Particular solutions in a convex heptagon

The vertices are A(0, 0), B(3, 0), C(6, 3), D(4, 6), E(3, 6), F(1, 4) and G(0, 2), anticlockwise. Enclose the lowest eigenvalues of the continuum −∇² with hard walls.

Bounds are rounded outwards (lower ones down, upper ones up), and the relative error ε is rounded up.

In polar coordinates about a corner, with θ = 0 on the next side and continuous across the polygon, write [ν] = J_ν(0.93r) sin νθ. If ν is a multiple of 180°/angle, this vanishes on both adjacent sides. The sum u of the terms below solves −∇²u = 0.93²u exactly, and is fitted to be small on the walls. Every fit starts from an accurate finite-element estimate of the level.

corner | angle | terms | r, θ at (3, 3) | value there
A | 90° | −4.9[2] + 2.12[4] | 4.243, 45.0° | −1.849
B | 135° | 1.65[4/3] + 4.91[8/3] − 3.68[4] | 3.000, 45.0° | 2.167
C | 101.31° | −0.76[1.777] − 1.26[3.553] | 3.000, 56.3° | −0.304
D | 123.69° | −1.31[1.455] + 3.21[2.911] | 3.162, 71.6° | −1.095
E | 135° | −1.28[4/3] + 4.25[8/3] | 3.000, 45.0° | 0.720
F | 161.57° | 1.9[1.114] − 0.88[2.228] − 1.52[3.342] | 2.236, 90.0° | 1.274
G | 153.43° | −0.42[1.173] − 0.75[2.346] − 1.14[3.519] | 3.162, 108.4° | 0.090

side | u at its midpoint, corner by corner | proved bound on its size along the side
AB | 0.349 + 0.365 + 0.571 − 0.776 − 0.496 = 0.013 | 0.026
BC | −0.0370 − 1.4501 + 0.3908 + 0.5844 + 0.5066 = −0.0053 | 0.020
CD | 1.528 + 0.164 − 1.590 + 0.074 − 0.166 = 0.010 | 0.027
DE | 0.786 − 0.359 − 0.199 + 0.060 − 0.247 = 0.041 | 0.042
EF | −0.977 + 1.573 − 0.604 + 0.073 − 0.046 = 0.019 | 0.034
FG | −0.905 − 0.906 + 0.242 + 1.167 + 0.415 = 0.013 | 0.030
GA | −1.497 + 0.538 + 0.574 + 0.570 − 0.163 = 0.022 | 0.030

On the disc of radius 2.1 about (3, 3), the angular mean of u is 1.003 J₀(0.93r), whose square integrates to 1.003²π×2.1²(J₀² + J₁²), with J₀ = 0.251 and J₁ = 0.579 at the rim. So ‖u‖ ≥ 2.35. Then ε = (wall maximum)√area/‖u‖ ≤ 0.042√23.5/2.35 ≤ 0.087, and Moler–Payne puts a level between 0.93²/(1 ± ε), in [0.795, 0.948]. It is λ₁, since finite elements prove λ₂ ≥ 1.74. Longer sums, with the wavenumber refitted, give:

terms | relative error ε | lower | upper | time
24 | 0.0056 | 0.8678 | 0.8776 | 0.3 s
32 | 0.00030 | 0.87241 | 0.87294 | 0.4 s
40 | 1.4×10⁻⁵ | 0.872663 | 0.872688 | 0.5 s
48 | 3.0×10⁻⁶ | 0.8726729 | 0.8726782 | 0.6 s

With one corner left out and all 40 terms placed at the others, ε is 0.020 without B (ν = 4/3), 0.019 without F (ν = 1.114), 0.014 without G (ν = 1.173), 0.0065 without E (ν = 4/3), 0.0056 without D (ν = 1.455), 0.0025 without C (ν = 1.777) and 6.9×10⁻⁵ without A (ν = 2).

Higher levels are enclosed in the same way, and numbered by finite-element bounds on their neighbours.

level | the one before ≤ | the next ≥ | ε, 48 terms | enclosure
2 | 0.873 | 2.58 | 1.3×10⁻⁵ | 1.756097 to 1.756144
3 | 1.76 | 3.05 | 1.5×10⁻⁵ | 2.611819 to 2.611898
4 | 2.62 | 3.66 | 3.6×10⁻⁵ | 3.09264 to 3.09287